Ground-state bootstrap of two planar rotors with dipole-like coupling

The angles φⱼ have period 2π, and nⱼ = −i ∂/∂φⱼ has no cut-off. H = 0.5n₁² + n₂² + V, with
  V = −4 cos 2φ₁ − 0.75 cos(φ₁ + φ₂) − 0.25 cos(φ₁ − φ₂) − 4 cos 2φ₂.
Bound the ground energy E₀ on both sides.

Bounds are rounded outwards (lower ones down, upper ones up). Gaps and growth factors come from the printed numbers.

The ground state is invariant under (φ₁, φ₂) → (−φ₁, −φ₂) and (φ₁, φ₂) → (φ₁ + π, φ₂ + π). For an angle θ, write i[H, θ] = 2κm with [θ, m] = i, and V′ = i[m, V]. The stationarity of m sin tθ is the recursion 2κt⟨m cos tθ m⟩ = ⟨V′ sin tθ⟩ − ½κt³⟨cos tθ⟩. For instance, at t = 1:
  θ = 2φ₁: κ = 2, m = 0.5n₁, V′ = 4 sin 2φ₁ + 0.375 sin(φ₁ + φ₂) + 0.125 sin(φ₁ − φ₂)
    ⟨m cos θ m⟩ = (32 − 16⟨cos 2φ₁⟩ + ⟨cos(φ₁ + φ₂)⟩ + 3⟨cos(φ₁ − φ₂)⟩ − 32⟨cos 4φ₁⟩ − 3⟨cos(3φ₁ + φ₂)⟩ − ⟨cos(3φ₁ − φ₂)⟩)/64
  θ = φ₁ + φ₂: κ = 1.5, m = (n₁ + 2n₂)/3, V′ = (32 sin 2φ₁ + 9 sin(φ₁ + φ₂) − sin(φ₁ − φ₂) + 64 sin 2φ₂)/12
    ⟨m cos θ m⟩ = (9 + ⟨cos 2φ₁⟩ − 18⟨cos(φ₁ + φ₂)⟩ + 96⟨cos(φ₁ − φ₂)⟩ − ⟨cos 2φ₂⟩ − 32⟨cos(3φ₁ + φ₂)⟩ − 9⟨cos(2φ₁ + 2φ₂)⟩ − 64⟨cos(φ₁ + 3φ₂)⟩)/72
  θ = φ₁ − φ₂: κ = 1.5, m = (n₁ − 2n₂)/3, V′ = (32 sin 2φ₁ − 3 sin(φ₁ + φ₂) + 3 sin(φ₁ − φ₂) − 64 sin 2φ₂)/12
    ⟨m cos θ m⟩ = (3 + 3⟨cos 2φ₁⟩ + 96⟨cos(φ₁ + φ₂)⟩ − 18⟨cos(φ₁ − φ₂)⟩ − 3⟨cos 2φ₂⟩ − 32⟨cos(3φ₁ − φ₂)⟩ − 3⟨cos(2φ₁ − 2φ₂)⟩ − 64⟨cos(φ₁ − 3φ₂)⟩)/72

For a real periodic F, H is the local energy ε = (H exp F)/exp F plus a positive form in the operators ∂ⱼ − ∂ⱼF. Take
  F = 0.74 cos 2φ₁ + 0.41 cos(φ₁ + φ₂) + 0.36 cos(φ₁ − φ₂) + 0.45 cos 2φ₂
  ∂₁F = −1.48 sin 2φ₁ − 0.41 sin(φ₁ + φ₂) − 0.36 sin(φ₁ − φ₂)
  ∂₂F = −0.41 sin(φ₁ + φ₂) + 0.36 sin(φ₁ − φ₂) − 0.9 sin 2φ₂
  ε = −1.175875 − 2.5938 cos 2φ₁ − 0.7254 cos(φ₁ + φ₂) − 0.3824 cos(φ₁ − φ₂) − 2.1262 cos 2φ₂ + 0.5476 cos 4φ₁ + 0.3034 cos(3φ₁ + φ₂) + 0.2664 cos(3φ₁ − φ₂) + 0.126075 cos(2φ₁ + 2φ₂) + 0.0972 cos(2φ₁ − 2φ₂) + 0.369 cos(φ₁ + 3φ₂) + 0.324 cos(φ₁ − 3φ₂) + 0.405 cos 4φ₂
A sum of squares proves ε ≥ −4.93, so E₀ ≥ −4.93. With more harmonics,
  F = 1.14 cos 2φ₁ + 0.09 cos(φ₁ + φ₂) + 0.03 cos(φ₁ − φ₂) + 0.74 cos 2φ₂ − 0.06 cos 4φ₁ − 0.04 cos 4φ₂
  ε = −2.42875 − 1.44775 cos 2φ₁ − 0.6936 cos(φ₁ + φ₂) − 0.4408 cos(φ₁ − φ₂) − 0.80185 cos 2φ₂ + 0.8196 cos 4φ₁ + 0.1062 cos(3φ₁ + φ₂) + 0.045 cos(3φ₁ − φ₂) + 0.006075 cos(2φ₁ + 2φ₂) + 0.000675 cos(2φ₁ − 2φ₂) + 0.138 cos(φ₁ + 3φ₂) + 0.0588 cos(φ₁ − 3φ₂) + 0.4552 cos 4φ₂ − 0.2736 cos 6φ₁ − 0.0108 cos(5φ₁ + φ₂) − 0.0036 cos(5φ₁ − φ₂) − 0.0144 cos(φ₁ + 5φ₂) − 0.0048 cos(φ₁ − 5φ₂) − 0.2368 cos 6φ₂ + 0.0144 cos 8φ₁ + 0.0128 cos 8φ₂
Now ε ≥ −4.71, so E₀ ≥ −4.71.

At level L, an operator O combines products of up to L of V's exponentials, and of up to L − 1 with one nⱼ. Every state has ⟨O†O⟩ ≥ 0, and the ground state is stationary and has ⟨O†[H, O]⟩ ≥ 0 too. The least and greatest ⟨H⟩ that they allow bound E₀, by exactly checked semidefinite duals. The gap is from the lower bound to the best trial energy, relative to the energy gained from V, −E₀ ≈ 4.42.

L | operators | lower, from ⟨O†O⟩ alone | lower | upper | gap | seconds
1 | 11 | −4.90 | −4.78 | none | 0.080 | 0.1
2 | 43 | −4.437 | −4.4269 | −2.35 | 5.8×10⁻⁴ | 0.9
3 | 99 | −4.4255 | −4.424368 | −2.74 | 6.8×10⁻⁶ | 13

Trial states give E₀ ≤ −4.4233 (a product state) and E₀ ≤ −4.424338 (all |nⱼ| ≤ 15). With constraints left out at level 2:

restriction | lower | distance from the best trial energy grows by
no exponential multiplies an nⱼ | −4.469 | ×17
only multiples of one term's angle | −4.4304 | ×2.4
⟨O†[H, O]⟩ ≥ 0 only at level 1, stationarity kept | −4.436 | ×4.6
no product of two exponentials | −4.448 | ×9.2
no new operator uses 2φ₂ | −4.460 | ×14

The constraints bound other means too. The last two columns are uncertified.

mean of | certified at level 2, with ⟨H⟩ ≤ the trial energy | an optimum of ⟨O†O⟩ ≥ 0 at level 1 | product state
cos(φ₁ − φ₂) | [0.822, 0.835] | 0.70 | 0.84
cos(φ₁ + φ₂) | [0.827, 0.840] | 0.70 | 0.84
cos 2φ₁ | [0.7549, 0.7581] | 0.76 | 0.76
cos 2φ₂ | [0.6508, 0.6566] | 0.68 | 0.65
n₁² | [1.771, 1.799] | 1.38 | 1.79
n₁n₂ | [0.0213, 0.0293] | 0.016 | 0 within 10⁻⁴
n₂² | [1.144, 1.174] | 0.89 | 1.16

Second-order perturbation theory gives −6.21, which is provably too low. The harmonic approximation min V + ½Σω, with min V ≈ −9 and ω ≈ 4.12, 5.83, gives −4.025, which is provably too high.